A sum of squares for the XXZ model on two triangles that share a side

Each site has a spin ½ with Pauli matrices X, Y, Z, and a string is a product of these. Enclose the lowest eigenvalue E₀ of
  (a) H = 2X₁X₂ + 2Y₁Y₂ + 2X₁X₃ + 2Y₁Y₃ + 2X₂X₃ + 2Y₂Y₃ + 2X₂X₄ + 2Y₂Y₄ + 2X₃X₄ + 2Y₃Y₄ − 3Z₁Z₂ − 3Z₁Z₃ − 3Z₂Z₃ − 3Z₂Z₄ − 3Z₃Z₄
  (b) H = −X₁X₂ − Y₁Y₂ − X₁X₃ − Y₁Y₃ − X₂X₃ − Y₂Y₃ − X₂X₄ − Y₂Y₄ − X₃X₄ − Y₃Y₄ + Z₁Z₂ + Z₁Z₃ + Z₂Z₃ + Z₂Z₄ + Z₃Z₄
  (c) H = −2X₁X₂ − 2Y₁Y₂ − 2X₁X₃ − 2Y₁Y₃ − 2X₂X₃ − 2Y₂Y₃ − 2X₂X₄ − 2Y₂Y₄ − 2X₃X₄ − 2Y₃Y₄ − Z₁Z₂ − Z₁Z₃ − Z₂Z₃ − Z₂Z₄ − Z₃Z₄

Bounds are rounded outwards (lower ones down, upper ones up). Percentages come from the rounded numbers as printed.

(a) Giving each term its own lowest eigenvalue, E₀ ≥ −35. The aim is to write the energy as a constant plus squares A†A, whose means cannot be negative. H is unchanged by the site permutations (1 4) and (2 3). Average the ground state over the group that these generate, and write ≃ between operators that then have equal means. Then H ≃ 8X₁X₂ + 8Y₁Y₂ + 2X₂X₃ + 2Y₂Y₃ − 12Z₁Z₂ − 3Z₂Z₃. In A†A, two strings with real coefficients leave a cross term only if they commute, and a relative factor i reverses that. Take
  A₁ = 3X₂ + 2X₃ + 3X₄ + 2iZ₂Y₃ + 3iY₂Z₄ + 3iZ₂Y₄
    A₁†A₁ = 44 + 12X₂X₃ + 36X₂X₄ + 12Y₂Y₃ − 36Z₂Z₄ + 36Y₂Y₄ + 12X₃X₄ − 8Z₂Z₃ + 12Y₃Y₄ ≃ 44 + 12X₂X₃ + 48X₁X₂ + 12Y₂Y₃ − 36Z₁Z₂ + 48Y₁Y₂ − 8Z₂Z₃
Let W = A₁†A₁, and compare it with the energy term by term:
operator | coefficient in W | in 6H
X₁X₂ | 48 | 48
Y₁Y₂ | 48 | 48
X₂X₃ | 12 | 12
Y₂Y₃ | 12 | 12
Z₁Z₂ | −36 | −72
Z₂Z₃ | −8 | −18
1 | 44 | 0
So 6H ≃ W − 44 − 36Z₁Z₂ − 10Z₂Z₃. As ⟨W⟩ ≥ 0 and no string's mean exceeds 1 in size, E₀ ≥ (−44 − 36 − 10)/6 = −15.

For an upper bound, take the uniform mixture with Z₁Z₂ = Z₂Z₃ = Z₃Z₄ = 1. Only products of the fixed strings have nonzero means, so ⟨X₁X₂⟩ = ⟨Y₁Y₂⟩ = ⟨X₁X₃⟩ = ⟨Y₁Y₃⟩ = ⟨X₂X₃⟩ = ⟨Y₂Y₃⟩ = ⟨X₂X₄⟩ = ⟨Y₂Y₄⟩ = ⟨X₃X₄⟩ = ⟨Y₃Y₄⟩ = 0, ⟨Z₁Z₃⟩ = ⟨Z₂Z₄⟩ = 1. This gives ⟨H⟩ = −3 − 3 − 3 − 3 − 3 = −15. The bounds meet, so E₀ = −15.

(b) Term by term, E₀ ≥ −15. Average as before. Then H ≃ −4X₁X₂ − 4Y₁Y₂ − X₂X₃ − Y₂Y₃ + 4Z₁Z₂ + Z₂Z₃. Take
  A₁ = 2 − 6X₂X₃ − iX₁Z₂Y₃ − 5iX₁Y₂Z₄ − 5iY₁X₃Z₄ + 12iY₂X₃Z₄ + 3iX₁Y₃Z₄ + iX₂Y₃Z₄
    A₁†A₁ = 245 − 24X₂X₃ − 60X₁Z₂X₃Z₄ + 138Z₂Z₄ + 60X₁X₂Z₃Z₄ + 12Z₃Z₄ + 10Z₁Z₂Z₃Z₄ − 120X₁X₃ − 30Y₂Y₃ − 120Y₁Y₂ − 30Z₁Z₃ + 24Z₂Z₃ + 6X₁X₂ ≃ 245 − 24X₂X₃ + 120Z₁Z₂ + 10Z₁Z₂Z₃Z₄ − 114X₁X₂ − 30Y₂Y₃ − 120Y₁Y₂ + 24Z₂Z₃
Let W = A₁†A₁:
operator | in W | in 30H
X₁X₂ | −114 | −120
Y₁Y₂ | −120 | −120
X₂X₃ | −24 | −30
Y₂Y₃ | −30 | −30
Z₁Z₂ | 120 | 120
Z₂Z₃ | 24 | 30
Z₁Z₂Z₃Z₄ | 10 | 0
1 | 245 | 0
So 30H ≃ W − 245 − 6X₁X₂ − 6X₂X₃ + 6Z₂Z₃ − 10Z₁Z₂Z₃Z₄. Thus E₀ ≥ (−245 − 6 − 6 − 6 − 10)/30 = −91/10 = −9.1.

For an upper bound, start from the state with X₁X₂ = Y₁Y₂ = Y₃Y₄ = 1, Z₃Z₄ = −1. With c = cos θ and s = sin θ, U = exp(iθG/2) has U†PU = cP + i·sPG if P anticommutes with G. Apply U in turn for
  G = Y₁X₃Z₄, c₁ = 4/5, s₁ = −3/5
  G = X₁Z₃Y₄, c₂ = 21/29, s₂ = 20/29
Only products of the fixed strings have nonzero means in the starting state, so ⟨X₁X₂⟩ = ⟨X₃X₄⟩ = c₁ = 4/5, ⟨Y₁Y₂⟩ = ⟨Y₃Y₄⟩ = c₂ = 21/29, ⟨X₁X₃⟩ = ⟨X₂X₄⟩ = s₂ = 20/29, ⟨Y₁Y₃⟩ = ⟨Y₂Y₄⟩ = −s₁ = 3/5, ⟨X₂X₃⟩ = c₁s₂ = 16/29, ⟨Y₂Y₃⟩ = −s₁c₂ = 63/145, ⟨Z₁Z₂⟩ = ⟨Z₃Z₄⟩ = −c₁c₂ = −84/145, ⟨Z₁Z₃⟩ = ⟨Z₂Z₄⟩ = s₁s₂ = −12/29, ⟨Z₂Z₃⟩ = 0. This gives ⟨H⟩ = −4/5 − 21/29 − 20/29 − 3/5 − 16/29 − 63/145 − 20/29 − 3/5 − 4/5 − 21/29 − 84/145 − 12/29 − 12/29 − 84/145 = −43/5 = −8.6.

Hence −9.1 ≤ E₀ ≤ −8.6, a gap of 5.8% of the trial energy's depth below the spectrum's mean (at 0). Numerically (uncertified) E₀ ≈ −8.6569, so the lower bound has 89% of the slack.

(c) Term by term, E₀ ≥ −25. Average as before. Then H ≃ −8X₁X₂ − 8Y₁Y₂ − 2X₂X₃ − 2Y₂Y₃ − 4Z₁Z₂ − Z₂Z₃. Take
  A₁ = 3X₂X₃ − X₂X₄ + 8Z₂Z₃ − 3Z₂Z₄ − 11iY₂Z₃X₄ + 8iY₂X₃Z₄
    A₁†A₁ = 268 − 6X₃X₄ − 48Y₂Y₃ − 48Z₂Z₄ − 6Y₂Y₄ − 22Z₂Z₃ − 48Z₃Z₄ − 176X₂X₄ − 48X₂X₃ − 176Y₃Y₄ ≃ 268 − 182X₁X₂ − 48Y₂Y₃ − 96Z₁Z₂ − 182Y₁Y₂ − 22Z₂Z₃ − 48X₂X₃
Let W = A₁†A₁:
operator | in W | in 24H
X₁X₂ | −182 | −192
Y₁Y₂ | −182 | −192
X₂X₃ | −48 | −48
Y₂Y₃ | −48 | −48
Z₁Z₂ | −96 | −96
Z₂Z₃ | −22 | −24
1 | 268 | 0
So 24H ≃ W − 268 − 10X₁X₂ − 10Y₁Y₂ − 2Z₂Z₃. Thus E₀ ≥ (−268 − 10 − 10 − 2)/24 = −145/12 ≥ −12.0834.

For an upper bound, start from the state with X₁X₂ = Y₁Y₂ = X₃X₄ = Y₃Y₄ = 1. Apply U in turn for
  G = X₂Y₃Z₄, c₁ = 3/5, s₁ = 4/5
  G = Y₁Z₃X₄, c₂ = 4/5, s₂ = −3/5
  G = Y₁X₂Z₄, c₃ = 24/25, s₃ = −7/25
Then ⟨X₁X₂⟩ = ⟨X₃X₄⟩ = c₂c₃ = 96/125, ⟨Y₁Y₂⟩ = ⟨Y₃Y₄⟩ = c₁c₃ + s₁s₂s₃ = 444/625, ⟨X₁X₃⟩ = ⟨X₂X₄⟩ = s₁c₃ − c₁s₂s₃ = 417/625, ⟨Y₁Y₃⟩ = ⟨Y₂Y₄⟩ = −s₂ = 3/5, ⟨X₂X₃⟩ = s₁c₂ = 16/25, ⟨Y₂Y₃⟩ = −c₁s₂c₃ − s₁s₃ = 356/625, ⟨Z₁Z₂⟩ = ⟨Z₃Z₄⟩ = −c₁c₂ = −12/25, ⟨Z₁Z₃⟩ = ⟨Z₂Z₄⟩ = s₁s₂c₃ − c₁s₃ = −183/625, ⟨Z₂Z₃⟩ = c₂s₃ = −28/125. This gives ⟨H⟩ = −2·(96/125) − 2·(444/625) − 2·(417/625) − 2·(3/5) − 2·(16/25) − 2·(356/625) − 2·(417/625) − 2·(3/5) − 2·(96/125) − 2·(444/625) + 12/25 + 183/625 + 28/125 + 183/625 + 12/25 = −11.632.

Hence −12.0834 ≤ E₀ ≤ −11.632, a gap of 3.9% of the trial energy's depth below the spectrum's mean (at 0). Numerically E₀ ≈ −11.7047, so the lower bound has 84% of the slack.